Classical Heisenberg spins on the Shastry–Sutherland lattice, with J₁, J₂, J₄, J₅ and J₆

The infinite Shastry–Sutherland lattice has sites (1,−2), (−2,−1), (2,1), (−1,2), repeated with periods (6,0) and (0,6), with metric R² = x² + y². Each site has a classical unit vector S in three dimensions, and H = Σ J Sᵢ·Sⱼ, counting each pair once, with couplings labelled by symmetry class.

class | R² | example | pairs per site
1 | 8 | (4,−1) to (2,1) | 1/2
2 | 10 | (2,1) to (−1,2) | 2
4 | 32 | (1,−2) to (5,2) | 1/2
5 | 34 | (1,−2) to (−4,1) | 2
6 | 36 | (−4,1) to (2,1) | 2

Bound the ground-state energy per site, E₀, for (J₁, J₂, J₄, J₅, J₆) = (4, −2, 1, 4, −4), (−5, 1, 2, 4, 4), (4, 4, 1, 2, 3) and (−10, −4, 1, −2, 2).

Decimal bounds are rounded outwards (lower ones down, upper ones up). The field that saturates the spins is rounded up, and gaps come from the printed bounds.

The Luttinger–Tisza method relaxes |S| = 1 on every site to ⟨|S|²⟩ = 1 on average. The energy is then a quadratic form in Fourier modes, so E₀ ≥ min λ(k), where λ is the lowest eigenvalue of Λ = ½ Σ J e^(ik·r), summed over the separations r from one sublattice to another. Here k·r = ux + vy, and the sublattices are those of (2,1), (1,−2), (−1,2) and (−2,−1). The nonzero upper entries are
Λ₁₁ = Λ₂₂ = Λ₃₃ = Λ₄₄ = J₆(cos 6u + cos 6v)
Λ₁₂ = Λ₃₄ = (1/2)J₂(e^(i(−u+3v)) + e^(i(−u−3v))) + (1/2)J₅(e^(i(5u+3v)) + e^(i(5u−3v)))
Λ₁₃ = Λ₂₄ = (1/2)J₂(e^(i(3u+v)) + e^(i(−3u+v))) + (1/2)J₅(e^(i(3u−5v)) + e^(i(−3u−5v)))
Λ₁₄ = (1/2)J₁ e^(i(2u−2v)) + (1/2)J₄ e^(i(−4u+4v))
Λ₂₃ = (1/2)J₁ e^(i(−2u−2v)) + (1/2)J₄ e^(i(4u+4v))

Symmetric points of the zone, with some exact eigenvalues, are:
k₁ = (0°, 0°): (J₁ − 4J₂ + J₄ − 4J₅ + 4J₆)/2, (4J₆ − J₁ − J₄)/2 (×2), (J₁ + 4J₂ + J₄ + 4J₅ + 4J₆)/2
k₂ = (30°, 0°)
k₃ = (30°, 30°): (−J₁ − J₄ − 4J₆)/2 (×2), (J₁ + J₄ − 4J₆)/2 (×2)

For (4, −2, 1, 4, −4), in terms of each class's mean C = ⟨Sᵢ·Sⱼ⟩, the energy per site is E = 2C₁ − 4C₂ + (1/2)C₄ + 8C₅ − 8C₆ ≥ −45/2. A squared sum of the spins a, b, c, … of a cluster is never negative, and averaging it over the cluster's symmetry images constrains these means. Brackets give the classes of its pairs. Elaborate squares can do better than simple ones, but are listed only where they match the best bound from λ.
On the 4-site cluster a (1,−2), b (−2,−1), c (−4,1), d (1,4) [bc in class 1; ab in 2; ac, bd, cd in 5; ad in 6], L₁ = ⟨|b + c + 2d − a|²⟩ = 7 + 2C₁ − 2C₂ + 6C₅ − 4C₆ ≥ 0.
On the triangle a (−4,1), b (2,1), c (1,4) [bc in 2; ac in 5; ab in 6], L₂ = ⟨|a − b + c|²⟩ = 3 − 2C₂ + 2C₅ − 2C₆ ≥ 0.
On the rhombus a (1,−2), b (4,−1), c (2,1), d (5,2) [bc in 1; ab, ac, bd, cd in 2; ad in 4], ⟨|b + c − a − d|²⟩ = 4 + 2C₁ − 8C₂ + 2C₄, so L₃ = 2 + C₁ − 4C₂ + C₄ ≥ 0.
On a (2,−5), b (1,−2), c (4,−1), d (2,1), e (−1,2), f (5,2) [cd in 1; ab, bc, bd, cf, de, df in 2; ac, be in a further class 3, with R² = 20; bf in 4; ce in 5; ad, ef in 6; ae, af in a further class 7, with R² = 58], ⟨|b + d + f − a − c − e|²⟩ = 6 − 2C₁ − 4C₂ + 2C₄ + 2C₅ − 4C₆, so L₄ = 3 − C₁ − 2C₂ + C₄ + C₅ − 2C₆ ≥ 0. So E + 173/14 = (33/28)L₁ + (1/4)L₂ + (1/14)L₃ + (3/7)L₄ + (27/14)(1 − C₆) ≥ 0.
In floating point, λ = −21/2, −6.1847, 11/2 at the symmetric points. The least found is −11.3759, at k = (7.2°, 0°). A grid of N steps along each reciprocal period misses at most B(2π/N)²/8, where B sums bounds on Λ's second derivatives in those phases. With B = 158/9, the grids N = 8, 64, 8192 (refined only where needed, in interval arithmetic) have the least λ = −11.3737, −11.3737, −11.3759, and so prove E₀ ≥ −12.8, −11.395, −11.3760, in 0.2 s.
Coplanar spins at azimuth k·r + φ on the site at r (one φ for each sublattice), with k = (7.2°, 0°), φ = (0°, 64.4°, 180°, −115.6°), all at polar angle 90° (as whenever none is given), have C = (−0.19423, −0.19403, −0.81310, −0.55515, 0.86448) and E ≤ −11.3759. So −11.3760 ≤ E₀ ≤ −11.3759. Relative to the size of the upper bound, the gaps were 98% (bonds), 8.6% (squares) and 0.00088% (Luttinger–Tisza, all from the grid and rounding). The lower bound used only ⟨|S|²⟩ = 1, so it holds for every mode. The uniform mode has eigenvalue −3/2, so at magnetization M, E ≥ −11.3760 + 9.876M², and a field h ≥ 19.76, which adds −hM, saturates the spins.

For (−5, 1, 2, 4, 4), E = −(5/2)C₁ + 2C₂ + C₄ + 8C₅ + 8C₆ ≥ −43/2.
On a (1,−2), b (2,1), c (8,1), d (1,4) [ab, bd in 2; ad, bc in 6; ac, cd in 7], ⟨|b + c − a − d|²⟩ = 4 − 4C₂ + 4C₆ − 4C₇, so 1 − C₂ + C₆ − C₇ ≥ 0. On the parallelogram a (−2,−1), b (4,−1), c (−4,1), d (2,1) [ac, bd in 1; ad in 3; ab, cd in 6; bc in a further class 8, with R² = 68], ⟨|c + d − a − b|²⟩ = 4 − 4C₁ + 4C₆ − 2C₃ − 2C₈, so 2 − 2C₁ + 2C₆ − C₃ − C₈ ≥ 0. On a (−1,−4), b (4,−1), c (−4,1), d (2,1), e (−1,2), f (1,4) [bd, ef in 1; ce, de, df in 2; ab, ac, ad, be, bf, cf in 5; ae, cd in 6; af, bc in 8], ⟨|2a + b + 2c + d + e + f|²⟩ = 12 + 4C₁ + 8C₂ + 24C₅ + 8C₆ + 8C₈, so 3 + C₁ + 2C₂ + 6C₅ + 2C₆ + 2C₈ ≥ 0. On a (1,−2), b (−2,−1), c (4,−1), d (2,1), e (−1,2), f (5,2), g (1,4) [cd, eg in 1; ab, ac, ad, be, cf, de, df, dg in 2; ae, bd, fg in 3; af in 4; bg, ce, cg in 5; ag, bc, ef in 6; bf in 7], ⟨|a + b + 2c − d + e + f + g|²⟩ = 10 − 2C₁ + 4C₂ + 2C₄ + 10C₅ + 8C₆ + 2C₃ + 2C₇, so 5 − C₁ + 2C₂ + C₄ + 5C₅ + 4C₆ + C₃ + C₇ ≥ 0. Adding these four with weights 2, 2, 1 and 2 cancels C₃, C₇ and C₈ and leaves L₅ = 19 − 5C₁ + 4C₂ + 2C₄ + 16C₅ + 16C₆ ≥ 0. So E + 19/2 = (1/2)L₅ ≥ 0.
Here λ = −7/2, −4.6098, −19/2 at the symmetric points. The least found is −19/2, at k₃.
Coplanar spins with k = (30°, 30°), φ = (0°, 0°, 120°, 0°) have C = (1, 0, 1, 0, −1) and E = −19/2. So E₀ = −19/2. The gaps were 126% (bonds) and 0 (squares).

For (4, 4, 1, 2, 3), E = 2C₁ + 8C₂ + (1/2)C₄ + 4C₅ + 6C₆ ≥ −41/2.
On a (1,−2), b (−4,1), c (2,1), d (1,4) [ac, cd in 2; ab, bd in 5; ad, bc in 6], ⟨|a + b + c + d|²⟩ = 4 + 4C₂ + 4C₅ + 4C₆, so L₆ = 1 + C₂ + C₅ + C₆ ≥ 0.
On a (−4,1), b (2,1), c (−1,2), d (1,4) [cd in 1; ac, bc, bd in 2; ad in 5; ab in 6], ⟨|a + b + c + d|²⟩ = 4 + 2C₁ + 6C₂ + 2C₅ + 2C₆, so L₇ = 2 + C₁ + 3C₂ + C₅ + C₆ ≥ 0. So E + 17/2 = 2L₆ + 2L₇ + (1/2)(1 + C₄) + 2(1 + C₆) ≥ 0.
Here λ = −7/2, −5/2, −17/2 at the symmetric points. The least found is −17/2, at k₃.
Coplanar spins with k = (30°, 30°), φ = (0°, 180°, 120°, 180°) have C = (−1, 0, −1, 0, −1) and E = −17/2. So E₀ = −17/2. The gaps were 141% (bonds) and 0 (squares).

For (−10, −4, 1, −2, 2), E = −5C₁ − 8C₂ + (1/2)C₄ − 4C₅ + 4C₆ ≥ −43/2.
On (1,−2), (2,1), (5,2) [ab, bc in 2; ac in 4], ⟨|a − 2b + c|²⟩ = 6 − 8C₂ + 2C₄, so L₈ = 3 − 4C₂ + C₄ ≥ 0.
On the sites of L₆, ⟨|b + c − a − d|²⟩ = 4 − 4C₂ − 4C₅ + 4C₆, so L₉ = 1 − C₂ − C₅ + C₆ ≥ 0. So E + 25/2 = (1/2)L₈ + 4L₉ + 5(1 − C₁) + 2(1 − C₂) ≥ 0.
Here λ = −25/2, −5.8523, −17/2 at the symmetric points. The least found is −25/2, at k₁.
Collinear spins with k = (0°, 0°), φ = (0°, 0°, 0°, 0°) have C = (1, 1, 1, 1, 1) and E = −25/2. So E₀ = −25/2. The gaps were 72% (bonds) and 0 (squares).